Two strictly correlated electrons in a power-law cloud with a Gaussian core

In continuous three-dimensional space, two electrons have a density ρ that is the sum of a part ∝ exp(−r²), holding 0.5, and a part ∝ (1 + r²/100)⁻⁵, holding 1.5. Pairs at distance d repel with w = 1/d. V is the least mean repulsion of any plan, a joint distribution of the two positions with density ρ.

Bounds on the repulsion are rounded outwards (lower ones down, upper ones up). Gaps come from the printed numbers.

The distance is at most r₁ + r₂, with equality on opposite sides of the centre. Its mean is therefore at most ∫rρ ≈ 0.5·1.128 + 1.5·6.791 ≈ 10.75, and as w is falling and convex, V ≥ w(∫rρ) ≥ 0.0930. Placing the second electron at −r₁ gives V ≤ ∫ρ/(4r) ≤ 0.2175. Convexity also makes it best to match small radii with large ones, since swapping partners brings two distances closer together whenever one pair has both larger radii. With N(r) the mean number within r, the optimal plan has N(r₁) = t and N(r₂) = 2 − t, for t uniform in (0, 1). The two radii meet at r = 4.84.

To bound its energy, cut t into K equal slices. Since w is convex, a pair's mean repulsion in a slice is at least w at its mean distance (Jensen), and at most the chord of w there, drawn across all distances that the positions' ranges allow (w at the least, if they are unbounded). For K = 5, with the chords from unrounded radii:
t | inner radius | outer radius | mean distance | repulsion ≥ | ≤
0 to 0.2 | 0 to 0.950 | 10.6 to ∞ | 0.6691 + 13.82 | 0.0690 | 0.0946
0.2 to 0.4 | 0.950 to 1.44 | 8.36 to 10.6 | 1.185 + 9.357 | 0.0948 | 0.0964
0.4 to 0.6 | 1.44 to 2.47 | 6.96 to 8.36 | 1.86 + 7.63 | 0.1053 | 0.1071
0.6 to 0.8 | 2.47 to 3.80 | 5.85 to 6.96 | 3.177 + 6.389 | 0.1045 | 0.1063
0.8 to 1 | 3.80 to 4.84 | 4.84 to 5.85 | 4.32 + 5.34 | 0.1035 | 0.1047

Averaging over the slices, with the last upper bound standing for V in gap/V:
K | V ≥ | V ≤ | gap/V | time
1 | 0.0930 | 0.2069 | 119% | <0.01 s
2 | 0.0941 | 0.1233 | 30% | <0.01 s
5 | 0.09542 | 0.10182 | 6.7% | 0.01 s
20 | 0.09593 | 0.09675 | 0.85% | 0.06 s
100 | 0.096012 | 0.096108 | 0.10% | 0.4 s
500 | 0.0960227 | 0.0960356 | 0.013% | 0.9 s

The dual certificate is the Kantorovich potential u, with u′(r) = w′(r + f), where f is the partner's radius, and u(∞) = 0. Then u(r₁) + u(r₂) − w(d) is greatest on the plan, where it equals 0.1938, so V = ∫ρu − 0.1938. Uncertified values:
r | N(r) | f | w(r + f) | u(r) | u(f)
0.3 | 0.010 | 20.57 | 0.0479 | 0.1934 | 0.0483
0.54 | 0.051 | 14.87 | 0.0649 | 0.1926 | 0.0660
0.83 | 0.149 | 11.5 | 0.0811 | 0.1911 | 0.0838
1.2 | 0.308 | 9.214 | 0.0960 | 0.1881 | 0.1017
1.6 | 0.449 | 7.98 | 0.1044 | 0.1840 | 0.1142
2.5 | 0.603 | 6.94 | 0.1059 | 0.1739 | 0.1258
3.5 | 0.748 | 6.12 | 0.1040 | 0.1629 | 0.1348
4.3 | 0.894 | 5.36 | 0.1035 | 0.1543 | 0.1429
5.1 | 1.053 | 4.57 | 0.1034 | 0.1458 | 0.1514
6.4 | 1.303 | 3.18 | 0.1044 | 0.1318 | 0.1664
8.4 | 1.604 | 1.43 | 0.1017 | 0.1096 | 0.1859
11 | 1.825 | 0.892 | 0.0841 | 0.0872 | 0.1906